Casimir bounds for Mn₁₂ as a truncated tetrahedron

All 12 sites are Mn²⁺ (s = 5/2). H = Σ J Sᵢ·Sⱼ over 18 bonds (model values, cm⁻¹):
J = 4 on 1–2, 3–9, 4–5, 6–12, 7–8, 10–11
J = 3 on 1–11, 1–12, 2–3, 2–4, 3–4, 5–6, 5–7, 6–7, 8–9, 8–10, 9–10, 11–12
Bound E₀, the lowest of its 2.2×10⁹ energies, by splitting H into solvable pieces.

Bounds, including those in the coupled state's steps, are rounded outwards (lower ones down, upper ones up). Gaps, the slack and its shares come from the printed numbers.

If H is a sum of pieces, E₀ is at least the sum of their lowest eigenvalues. S(A) sums the spins on the sites A, so S(A)² = Σ s(s+1) + 2Σ Sᵢ·Sⱼ. Two such spins of sizes a and b, coupled to c (written a ⊗ b → c), have S(A)·S(B) = [c(c+1) − a(a+1) − b(b+1)]/2. Images are under the 24 symmetries generated by (3 4)(5 9)(6 10)(7 8)(11 12), (1 2)(3 11)(4 12)(5 6)(9 10) and (1 3 10)(2 9 11)(4 8 12)(5 7 6).

Minimizing each bond, E₀ ≥ −6×4×(5/2)×(5/2 + 1) − 12×3×(5/2)×(5/2 + 1) = −525. That would need S₁·S(2,11,12) = −3×8.75 = −26.25, below its minimum −21.25.

A star is a site with some of its neighbours. A linear program shares the couplings among stars:
  1.5 S₁·S(2,11,12) ≥ −1.5×(5/2)×(15/2 + 1) = −31.875 [12 images]
  S₁·S₂ ≥ −(5/2)×(5/2 + 1) = −8.75; likewise S₃·S₉, S₄·S₅, S₆·S₁₂, S₇·S₈ and S₁₀·S₁₁
Pairs in several pieces get their full J: 2×1.5 + 1 = 4 on 1–2; 2×1.5 = 3 on 1–11 (and pairs equivalent by symmetry). So E₀ ≥ −12×31.875 − 6×8.75 = −435. No weights do better: ⟨Sᵢ·Sⱼ⟩ = −8.75 on 1–2, 3–9, 4–5, 6–12, 7–8, 10–11; −6.25 on 1–11, 1–12, 2–3, 2–4, 3–4, 5–6, 5–7, 6–7, 8–9, 8–10, 9–10, 11–12 obeys all such inequalities at this energy. But it makes S(1,11,12)² = 26.25 + 2×(−3×6.25) = −11.25, below its minimum 0.75.

Adding triangles:
  1.5 S(1,11,12)² ≥ 1.5×(1/2)×(3/2) = 1.125; likewise S(2,3,4)², S(5,6,7)² and S(8,9,10)²
  4 S₁·S₂ ≥ −4×(5/2)×(5/2 + 1) = −35; likewise S₃·S₉, S₄·S₅, S₆·S₁₂, S₇·S₈ and S₁₀·S₁₁
Subtract the squares' s(s+1) terms, 18×8.75 = 157.5. So E₀ ≥ 4×1.125 − 6×35 − 157.5 = −363.

S(A)², S(B)² and S(A)·S(B) commute, so mixed pieces are solvable too, bonded or not:
  −(9/20) S(1,2)·S(3,4,11,12) + (13/20) S(1,2)² + (1/20) S(3,4,11,12)² is least at 3 ⊗ 10 → 13: −(9/20)×30 + (13/20)×12 + (1/20)×110 = −1/5 [6 images]
  −(1/10) S(1,11,12)·S(2,3,4) + (3/40) S(1,11,12)² + (3/40) S(2,3,4)² is least at 1/2 ⊗ 1/2 → 1: −(1/10)×(1/4) + (3/40)×(3/4) + (3/40)×(3/4) = 7/80 [6 images]
  (7/5) S₁·S(2,11,12) + (11/40) S(2,11,12)² is least at 5/2 ⊗ 11/2 → 3: (7/5)×(−65/4) + (11/40)×(143/4) = −2067/160 [12 images]
Pairs in several pieces get their full J: 2×7/5 + 13/10 − 1/10 = 4 on 1–2; 11/20 − 1/10 − 9/20 = 0 on 1–3; 1/10 − 1/10 = 0 on 1–5, 1–7; 2×7/5 + 11/20 + 3×3/20 + 1/10 − 2×9/20 = 3 on 1–11 (and pairs equivalent by symmetry). Subtract the squares' s(s+1) terms, (108/5)×(35/4) = 189. So E₀ ≥ −6×1/5 + 6×7/80 − 12×2067/160 − 189 = −3447/10.

Any state's mean energy bounds E₀ from above. A collinear state with 2, 3, 5, 6, 8, 11 down frustrates 1–12, 2–3, 5–6, 9–10 and gives −6×25 − 8×18.75 + 4×18.75 = −225. In a coupled state Sᵢ acts as gᵢS(A) (projection theorem), with g = 1 at first. Joining A to B adds the energy K times the product S(A)·S(B), where K = Σ J gᵢgⱼ over the bonds between them:
  Align S(1,4) to 5: g = 1/2.
  Align S(5,12) to 5: g = 1/2.
  Align S(7,9) to 5: g = 1/2.
  S(1,4) with S₂, 5 ⊗ 5/2 → 5/2: product (8.75 − 30 − 8.75)/2 = −15, K = 4×(1/2) + 3×(1/2) = 3.5, energy −52.5; g scales by (30 − 15)/8.75 = 12/7 and −5/7.
  S(5,12) with S₆, 5 ⊗ 5/2 → 5/2: product (8.75 − 30 − 8.75)/2 = −15, K = 3×(1/2) + 4×(1/2) = 3.5, energy −52.5; g scales by (30 − 15)/8.75 = 12/7 and −5/7.
  S(1,2,4) with S(5,6,12), 5/2 ⊗ 5/2 → 1: product (2 − 8.75 − 8.75)/2 = −7.75, K = 3×(6/7)×(6/7) + 4×(6/7)×(6/7) = 36/7, energy −279/7; g scales by 1/2 and 1/2.
  S(1,2,4,5,6,12) with S₁₀, 1 ⊗ 5/2 → 7/2: product (15.75 − 2 − 8.75)/2 = 2.5, K = 0, energy 0; g scales by (2 + 2.5)/15.75 = 2/7 and 5/7.
  S(1,2,4,5,6,10,12) with S₁₁, 7/2 ⊗ 5/2 → 1: product (2 − 15.75 − 8.75)/2 = −11.25, K = 2×3×(6/49) + 4×(5/7) = 176/49, energy −1980/49; g scales by (15.75 − 11.25)/2 = 9/4 and −5/4.
  S(1,2,4,5,6,10,11,12) with S₈, 1 ⊗ 5/2 → 5/2: product (8.75 − 2 − 8.75)/2 = −1, K = 3×(45/28) = 135/28, energy −135/28; g scales by (2 − 1)/8.75 = 4/35 and 31/35.
  S(1,2,4,5,6,8,10,11,12) with S₃, 5/2 ⊗ 5/2 → 5: product (30 − 8.75 − 8.75)/2 = 6.25, K = 3×(−9/343) + 3×(54/1715) = 27/1715, energy 135/1372; g scales by 1/2 and 1/2.
  S(1…6,8,10,11,12) with S(7,9), 5 ⊗ 5 → 0: product (0 − 30 − 30)/2 = −30, K = 4×(1/2)×(1/2) + 3×(27/1715)×(1/2) + 3×(−9/686)×(1/2) + 4×(31/70)×(1/2) + 3×(31/70)×(1/2) + 3×(9/98)×(1/2) = 3693/1372, energy < −80.75.
So E₀ ≤ −2×52.5 − 279/7 − 1980/49 − 135/28 + 135/1372 − 80.75 < −270.73, with S = 0.

method | certified E₀ | relative gap to −306.41
18 bonds | ≥ −525.00 | 71%
+ 48 stars | ≥ −435.00 | 42%
+ 4 triangles | ≥ −363.00 | 18%
24 pieces as above | ≥ −344.70 | 12%
best mixed pieces found on pairs, ≤ 6 connected sites, stars or bicliques (0.1 s) | ≥ −342.53 | 12%
SDP, ⟨O†O⟩ ≥ 0 for O linear in the spins (5 moments, <0.1 s) | ≥ −367.51 | 20%
SDP, O quadratic (117 moments, 0.2 s) | ≥ −315.79 | 3.1%
collinear | ≤ −225.00 | 27%
coupled | ≤ −270.73 | 12%
matrix-product state (80 multiplets kept, S = 0, 4 s) | ≤ −306.41 | 0

Uncertified ⟨Sᵢ·Sⱼ⟩, averaged over images, in the matrix-product state (coupled state in brackets): −7.52 (−7.15) on 1–2, −3.50 (−2.76) on 1–11. The last split's slack, −306.41 + 344.7 = 38.29, divides among its pieces by how far their means in that state (from unrounded correlations) exceed their minima:
piece | mean | minimum | share with images
−0.45 S(1,2)·S(3,4,11,12) + 0.65 S(1,2)² + 0.05 S(3,4,11,12)² | 3.22 | −0.2 | 54%
1.4 S₁·S(2,11,12) + 0.275 S(2,11,12)² | −11.88 | −2067/160 | 33%
−0.1 S(1,11,12)·S(2,3,4) + 0.075 S(1,11,12)² + 0.075 S(2,3,4)² | 0.96 | 0.0875 | 14%
Rounding makes the shares total 101%.